Quantum free energy of a crystal with the L1₀ structure at T = 1/10

An infinite crystal has lattice vectors (1, 1, 0), (1, −1, 0) and (0, 0, 2), with A of mass 1 at (0, 0, 0) and B of mass 4 at (1, 0, 1). Each pair along a unit vector n has energy ½κ(n·(u − u′))² in its displacements, with κ = 1 at distance √2. With ħ and Boltzmann's constant 1, bound W, the excess of the quantum over the classical free energy per mode.

Bounds are rounded outwards (lower ones down, upper ones up), and the gaps between them come from the printed numbers.

W is the mean of g = T ln(sinh y/y), y = 5√x, over the eigenvalues x = ω² of D, the matrix of force constants with each row divided by the mass of its site. As a sum of T ln(1 + x/ν²) over Matsubara frequencies ν, g(x) has derivatives of alternating sign. Since (a − b)² ≤ 2a² + 2b² for each spring, x is at most twice the highest ω² of one atom with the rest clamped, so x ≤ 8.

Site A has eight springs to mass 4 and four springs to mass 1, so its own block of D has eigenvalues 4, 4, 4 and it adds to tr D² 3×4² + 8×1/4 + 4×1 = 54.
Site B has four springs to mass 4 and eight springs to mass 1, so its own block of D has eigenvalues 1, 1, 1 and it adds to tr D² 3×1² + 4×1/16 + 8×1/4 = 21/4.

For k = 0, 1, …, the moments mₖ = ⟨xᵏ⟩ begin 1, 5/2, 79/8, 735/16, 29273/128, 303325/256, 3235801/512, 35322705/1024. The means of (8 − x)xᵏ begin 11/2, 81/8, 529/16, 17767/128, 165043/256, 1617399/512.

A Gauss, Radau or Lobatto rule replaces the spectrum by a few weighted nodes with the same moments up to order K, fixing none, one or both ends of x's range as nodes. The others are the roots of a polynomial that is orthogonal under the weight which vanishes at those ends. The rule integrates a Hermite interpolant of g, whose remainder has one sign, so rules with a node at 0 give lower bounds and the others upper bounds.
K = 1: Lobatto gives (11/16) g(0) + (5/16) g(8), so W ≥ 0.337.
   Gauss gives g(5/2), so W ≤ 0.515.
K = 2: Radau gives (29/79) g(0) + (50/79) g(79/20), so W ≥ 0.439.
   Radau gives (242/271) g(81/44) + (29/271) g(8) ≈ 0.373 + 0.116, so W ≤ 0.489.
K = 3: Lobatto gives 0.2999 g(0) + 0.6549 g(529/162) + 0.045184 g(8) ≈ 0 + 0.40217 + 0.04880, so W ≥ 0.450.
   Gauss, from the roots of 232x² − 1360x + 1109, gives 0.6104 g(0.9789) + 0.3896 g(4.883) ≈ 0.162 + 0.310, so W ≤ 0.472.
K = 4: Radau, from the roots of 17744x² − 120940x + 151667, gives 0.1618 g(0) + 0.52090 g(1.6568) + 0.3173 g(5.159) ≈ 0 + 0.20215 + 0.26126, so W ≥ 0.4634.
   Radau, from the roots of 81232x² − 438956x + 319763, gives 0.5666 g(0.8678) + 0.4212 g(4.536) + 0.01223 g(8) ≈ 0.1375 + 0.3197 + 0.0132, so W ≤ 0.4704.
K = 5: Lobatto, from the roots of 5116208x² − 31757920x + 33564699, gives 0.1200 g(0) + 0.5116 g(1.351) + 0.3622 g(4.856) + 0.006228 g(8) ≈ 0 + 0.1718 + 0.2871 + 0.0067, so W ≥ 0.4656.
   Gauss, from the roots of 785248x³ − 7581360x² + 19779914x − 10656185, gives 0.49082 g(0.72515) + 0.31312 g(3.3601) + 0.19606 g(5.5694) ≈ 0.10384 + 0.19591 + 0.16937, so W ≤ 0.4692.

Gaps are relative to the last row's midpoint, W ≈ 0.468, and some odd K are skipped.
K | W ≥ | W ≤ | gap/W
6 | 0.4676 | 0.4690 | 0.30%
7 | 0.46794 | 0.46862 | 0.15%
8 | 0.46828 | 0.46858 | 0.064%
10 | 0.468395 | 0.468479 | 0.018%
12 | 0.468435 | 0.468458 | 0.0049%
These rules and 12 exact moments took 0.5 s. The Wigner–Kirkwood series begins with about 1.042 − 3.429 + 25.32 − 236.3 ≈ −213.4, with growing terms. Over a range of T, K = 8 gives:
T | W ≥ | W ≤
2/5 | 0.222735 | 0.222736
1/5 | 0.348068 | 0.348080
1/10 | 0.46828 | 0.46858
1/20 | 0.5614 | 0.5627
1/40 | 0.6248 | 0.6270

Doubling the mass of every B changes the moments to 1, 9/4, 877/96, 1359/32, 1282051/6144, …, and K = 12 then gives 0.416715 ≤ W′ ≤ 0.416742. The reduced isotopic partition-function ratio r per B has ln r = 6(W − W′)/T, so 3.1015 ≤ ln r ≤ 3.1046, where Bigeleisen and Mayer's first-order formula gives 6.25.